Building a superpotential for a Song–Lin-type potential for charmonium, one function at a time

In the continuum in three dimensions, H = −0.625∇² + V(r), in GeV and GeV⁻¹, for two quarks of mass 1.6, with V(r) = −0.6/√r + 0.5√r. Bound the lowest level E with ℓ = 0 and with ℓ = 1 by factorizing H. Errors are relative to the kinetic energy.

Bounds are rounded outwards (lower ones down, upper ones up). Errors come from the printed numbers, unless stated otherwise.

For ℓ = 0 and any φ(r), let A = d/dr − 1/r + φ. On reduced radial functions H = 0.625A†A + L, where L = V + 0.625(φ′ + 2φ/r − φ²), so E ≥ inf L (Barta), as A†A ≥ 0. If the solution of Au = 0 has a finite norm and energy, it gives the upper bound ⟨L⟩. Maximizing inf L is a convex problem. Of 29 candidate terms, each step adds the one that does best and can be rounded and proved in interval arithmetic, with near ties going to the shorter formula. A few of the others, picked by rank, are compared with it, using unrounded and uncertified optima. The tables give each step's bounds, L at a few radii, and the time to round and prove the lower bound. Errors are measured from the middle of the node count's interval.

1. Alone, r^(1/4) leaves an error of 18%. Using a constant instead would make it 2.3 times as large, and using 1/(5 + r) instead would make it 3.5 times as large. With φ = 0.6r^(1/4), L = 0.84375/r^(3/4) − 0.6/√r + 0.275√r ≥ 0.464, tightest at r ≈ 1.8. Here u = r exp(−0.48r^(5/4)).
2. Adding r e^(−0.2r) removes 86% of the error. That gain would be 99% as large with r/(25 + r²), 8.1% with 1/(2 + r) and under 1% with 1/r. With φ = 0.28r^(1/4) + 0.257r e^(−0.2r), L = 0.39375/r^(3/4) − 0.6/√r + 0.451√r + 0.481875e^(−0.2r) − 0.032125r e^(−0.2r) − 0.08995r^(5/4) e^(−0.2r) − 0.041280625r²e^(−0.4r) ≥ 0.5085, tightest at r ≈ 0.65 and 2.4. Here u = r exp(−0.224r^(5/4) + 6.425e^(−0.2r) + 1.285r e^(−0.2r)).
3. Adding r e^(−r²) removes 34% of the error. That gain would be 88% as large with r/√(25 + r²), 11% with 1/(5 + r) and under 1% with 1/r. With φ = 0.24r^(1/4) + 0.291r e^(−0.2r) + 0.03r e^(−r²), φ′ = 0.06/r^(3/4) + 0.0582(5 − r)e^(−0.2r) + 0.03(1 − 2r²)e^(−r²) and L ≥ 0.5109, tightest at r ≈ 1.2 and 2.6.

A validated node count gives 0.515621 < E < 0.515622, with a kinetic energy near 0.290.
step | lower | error | upper | error | L(0.3) | L(1) | L(1.9) | L(3.1) | L(5) | time
1 | 0.464 | 18% | 0.5195 | 1.3% | 1.137 | 0.519 | 0.465 | 0.505 | 0.599 | 7 ms
2 | 0.5085 | 2.5% | 0.51620 | 0.20% | 0.5456 | 0.5117 | 0.5106 | 0.5136 | 0.5890 | 30 ms
3 | 0.5109 | 1.6% | 0.51615 | 0.18% | 0.5180 | 0.5117 | 0.5128 | 0.5131 | 0.5848 | 40 ms

Refitting without one term multiplies the final unrounded error by ∞ (r^(1/4)), 6.2 (r e^(−0.2r)) and 1.5 (r e^(−r²)). At step 3 the dual optimum (uncertified), the lowest-energy distribution that these terms can't rule out, puts probabilities 0.052, 0.365 and 0.583 at r ≈ 0.418, 1.19 and 2.68. Its ⟨r⟩ ≈ 2.02 and ⟨V⟩ ≈ 0.230 compare with the true 2.04 and 0.226.

For ℓ = 1, L = V + 0.625(φ′ + 4φ/r − φ²).

1. Alone, r^(1/4) leaves an error of 11%. Using a constant instead would make it 2.0 times as large, and using 1/(10 + r) instead would make it 3.0 times as large. With φ = 0.53r^(1/4), L = 1.4078125/r^(3/4) − 0.6/√r + 0.3244375√r ≥ 0.833, tightest at r ≈ 3.1. Here u = r² exp(−0.424r^(5/4)).
2. Adding r e^(−0.1r) removes 94% of the error. That gain would be 99% as large with r/(100 + r²). With φ = 0.23r^(1/4) + 0.1646r e^(−0.1r), L = 0.6109375/r^(3/4) − 0.6/√r + 0.4669375√r + 0.514375e^(−0.1r) − 0.0102875r e^(−0.1r) − 0.0473225r^(5/4) e^(−0.1r) − 0.016933225r²e^(−0.2r) ≥ 0.8658, tightest at r ≈ 1.7 and 3.9. Here u = r² exp(−0.184r^(5/4) + 16.46e^(−0.1r) + 1.646r e^(−0.1r)).
3. Adding r e^(−0.25r²) removes 53% of the error. That gain would be 66% as large with r/√(25 + r²). With φ = 0.18r^(1/4) + 0.19156r e^(−0.1r) + 0.0197r e^(−0.25r²), φ′ = 0.045/r^(3/4) + 0.019156(10 − r)e^(−0.1r) + 0.00985(2 − r²)e^(−0.25r²) and L ≥ 0.867, tightest at r ≈ 2.5 and 4.6.

A validated node count gives 0.8680474 < E < 0.8680475, with a kinetic energy near 0.312.
step | lower | error | upper | error | L(0.9) | L(2.1) | L(3.2) | L(4.7) | L(7) | time
1 | 0.833 | 11% | 0.8711 | 0.98% | 1.199 | 0.863 | 0.833 | 0.868 | 0.959 | 10 ms
2 | 0.8658 | 0.72% | 0.868143 | 0.031% | 0.8840 | 0.8662 | 0.8663 | 0.8674 | 0.8981 | 20 ms
3 | 0.867 | 0.34% | 0.868092 | 0.014% | 0.8674 | 0.8673 | 0.8674 | 0.8671 | 0.8884 | 50 ms

At step 3 the dual optimum (uncertified), the lowest-energy distribution that these terms can't rule out, puts probabilities 0.05, 0.47 and 0.48 at r ≈ 1.06, 2.44 and 4.51. Its ⟨r⟩ ≈ 3.36 and ⟨V⟩ ≈ 0.557 compare with the true 3.37 and 0.556.

These factorizations alone put the excitation energy between 0.3508 and 0.3572.